Two-sided bounds for a Dirac particle in the Yukawa potential

In the continuum in three dimensions (ħ = c = 1, unit mass), the radial Dirac equations are G′ + κG/r = (1 + E − V)F and F′ − κF/r = (1 − E + V)G, with V = −0.8e^(−0.005r)/r. The less singular solution is taken at r = 0. Bound the lowest level above −1 for κ = −1 (1s1/2), κ = −2 (2p3/2) and κ = 1 (2p1/2). Errors are relative to the binding energy 1 − E.

Bounds are rounded outwards (lower ones down, upper ones up). Errors come from the printed numbers.

Eliminating F shows that Q = ∫[(G′ + κG/r)²/(1 + E − V) + (1 − E + V)G²] dr vanishes on an eigenfunction. Its denominator is positive for E > −1, as V ≤ 0. Completing the square with any guess y(r) for −F/G gives Q ≥ ∫(1 + y²)(L − E)G² dr, where L = V + (1 − y² + y′ − 2κy/r)/(1 + y²). So E ≥ inf L. Since Q falls as E rises, any G with Q < 0 at a trial energy under 1 puts a level below it (Talman's minimax). Averages are taken in G². From a simple start, and with coefficients from convex optimization, each step adds the term that does best and can be rounded and proved in interval arithmetic, with near ties going to the shorter formula. A few of the others, picked by rank, are compared with it, using unrounded and uncertified optima. The tables give L at a few radii, the lower bound's error, and the time to round and prove it. Errors are measured from the middle of a validated node count's interval.

Take κ = −1 (1s1/2). As V ≥ −0.8/r, E ≥ √(1 − 0.8²) ≥ 0.6000 (1.0%).
1. With y = 0.5, L = V + (0.75 + 1/r)/1.25 ≥ 0.6, tightest at r = ∞.
2. Adding r/(5 + r) removes 90% of the error. That gain would be 99% as large with e^(−0.2r) and 22% with r/√(0.04 + r²). With y = 0.5004 − 0.0032r/(5 + r), y′ + 2y/r = 1.0008/r − 0.0032(15 + 2r)/(5 + r)² and L ≥ 0.60358, tightest at r ≈ 0.67 and ∞.
3. Adding r/(25 + r²) removes 93% of the error. That gain would be 102% as large with r e^(−0.2r) (which couldn't be rounded and proved) and 39% with 1/(0.5 + r). With y = 0.50006 − 0.0032r/(5 + r) + 0.01224r/(25 + r²), y′ + 2y/r = 1.00012/r − 0.0032(15 + 2r)/(5 + r)² + 0.01224(75 + r²)/(25 + r²)² and L ≥ 0.603958, tightest at r ≈ 0.47 and 2.7.
A node count gives 0.60398629 < E < 0.60398630.
step | L(0.1) | L(0.5) | L(1.2) | L(2.3) | L(4) | error | time
1 | 0.6040 | 0.6040 | 0.6040 | 0.6040 | 0.6040 | 1.0% | 10 ms
2 | 0.60631 | 0.60364 | 0.60376 | 0.60426 | 0.60486 | 0.10% | 90 ms
3 | 0.604282 | 0.603959 | 0.603987 | 0.603963 | 0.604029 | 0.0071% | 0.2 s
G = r e^(−1.1r) has ⟨V⟩ = −170368/194481 ≈ −0.87601 and ⟨1.1²/(1.634 − V)⟩ ≈ 0.50986, whose sum is below −0.366, so E ≤ 0.634 (7.6%). G = r^0.6 e^(−0.8r) has ⟨V⟩ ≈ −1.0626803710 and ⟨(0.4/r + 0.8)²/(1.603987 − V)⟩ ≈ 0.6666664906, whose sum is below −0.396013, so E ≤ 0.603987 (0.00018%). The Schrödinger equation gives about 0.6840, rest mass included, which these bounds exclude even without the node count.

Take κ = −2 (2p3/2). As V ≥ −0.8/r, E ≥ √(1 − (0.8/2)²) ≥ 0.9165 (5.0%).
1. With y = 0.209, L = V + (0.956319 + 0.836/r)/1.043681 ≥ 0.9162, tightest at r = ∞.
2. Adding 1/(20 + r) removes 96% of the error. That gain would be 99% as large with e^(−0.05r). With y = 0.2037 + 0.12/(20 + r), y′ + 4y/r = 0.8148/r + 0.12(80 + 3r)/(r(20 + r)²) and L ≥ 0.92027, tightest at r ≈ 4.2.
3. Adding r/(400 + r²) removes 97% of the error. That gain would be 99% as large with r e^(−0.05r). With y = 0.2035 + 0.1067/(20 + r) + 0.0752r/(400 + r²), y′ + 4y/r = 0.814/r + 0.1067(80 + 3r)/(r(20 + r)²) + 0.0752(2000 + 3r²)/(400 + r²)² and L ≥ 0.9204514, tightest at r ≈ 3.2 and 9.1.
A node count gives 0.92045748 < E < 0.92045749.
step | L(1) | L(3.2) | L(5.4) | L(8.6) | L(10) | error | time
1 | 0.9213 | 0.9206 | 0.9204 | 0.9203 | 0.9203 | 5.4% | 20 ms
2 | 0.92217 | 0.92032 | 0.92032 | 0.92058 | 0.92071 | 0.24% | 80 ms
3 | 0.920607 | 0.9204515 | 0.9204558 | 0.9204518 | 0.9204525 | 0.0076% | 0.2 s
G = r² e^(−0.43r) has ⟨V⟩ ≈ −0.1680575 and ⟨0.43²/(1.92065 − V)⟩ ≈ 0.0887007, whose sum is below −0.07935, so E ≤ 0.92065 (0.24%). G = r^1.81 e^(−0.395r) has ⟨V⟩ ≈ −0.170643430 and ⟨(0.19/r + 0.395)²/(1.9204612 − V)⟩ ≈ 0.091104610, whose sum is below −0.0795388, so E ≤ 0.9204612 (0.0047%).

Take κ = 1 (2p1/2).
1. With y = 0.25 − 1.57/(1 + r), y′ − 2y/r = −0.5/r + 1.57(2 + 3r)/(r(1 + r)²) and L ≥ 0.88, tightest at r ≈ 1.7 and ∞.
2. Adding r/(2 + r) removes 86% of the error. That gain would be 97% as large with r/√(1 + r²). With y = 0.9 − 2.6/(1 + r) − 0.684r/(2 + r), y′ − 2y/r = −1.8/r + 2.6(2 + 3r)/(r(1 + r)²) + 1.368(1 + r)/(2 + r)² and L ≥ 0.8958, tightest at r ≈ 4.2.
3. Adding r/(0.5 + r) removes 87% of the error. That gain would be 92% as large with r/√(0.25 + r²). With y = −0.75 − 1.25/(1 + r) − 0.216r/(2 + r) + 1.1975r/(0.5 + r), y′ − 2y/r = 1.5/r + 1.25(2 + 3r)/(r(1 + r)²) + 0.432(1 + r)/(2 + r)² − 2.395(1 + 4r)/(1 + 2r)² and L ≥ 0.89804, tightest at r ≈ 4.4.
A node count gives 0.898385 < E < 0.898386.
step | L(0.5) | L(1.9) | L(3.8) | L(6.5) | L(10) | error | time
1 | 1.004 | 0.881 | 0.890 | 0.893 | 0.893 | 18% | 90 ms
2 | 0.9159 | 0.8976 | 0.8959 | 0.8970 | 0.8998 | 2.5% | 0.2 s
3 | 0.90357 | 0.89826 | 0.89806 | 0.89822 | 0.89877 | 0.34% | 0.4 s
G = r² e^(−0.56r) has ⟨V⟩ ≈ −0.220044 and ⟨(3/r − 0.56)²/(1.9058 − V)⟩ ≈ 0.125781, whose sum is below −0.0942, so E ≤ 0.9058 (7.3%). G = r^1.13 e^(−0.366r) has ⟨V⟩ ≈ −0.2551592 and ⟨(2.13/r − 0.366)²/(1.8991 − V)⟩ ≈ 0.1542548, whose sum is below −0.1009, so E ≤ 0.8991 (0.70%).

Without the node counts, the best bounds above put E(−2) − E(−1) between 0.316464 and 0.316504, and E(1) − E(−2) between −0.0225 and −0.0213, which fixes the sign of this spin–orbit splitting.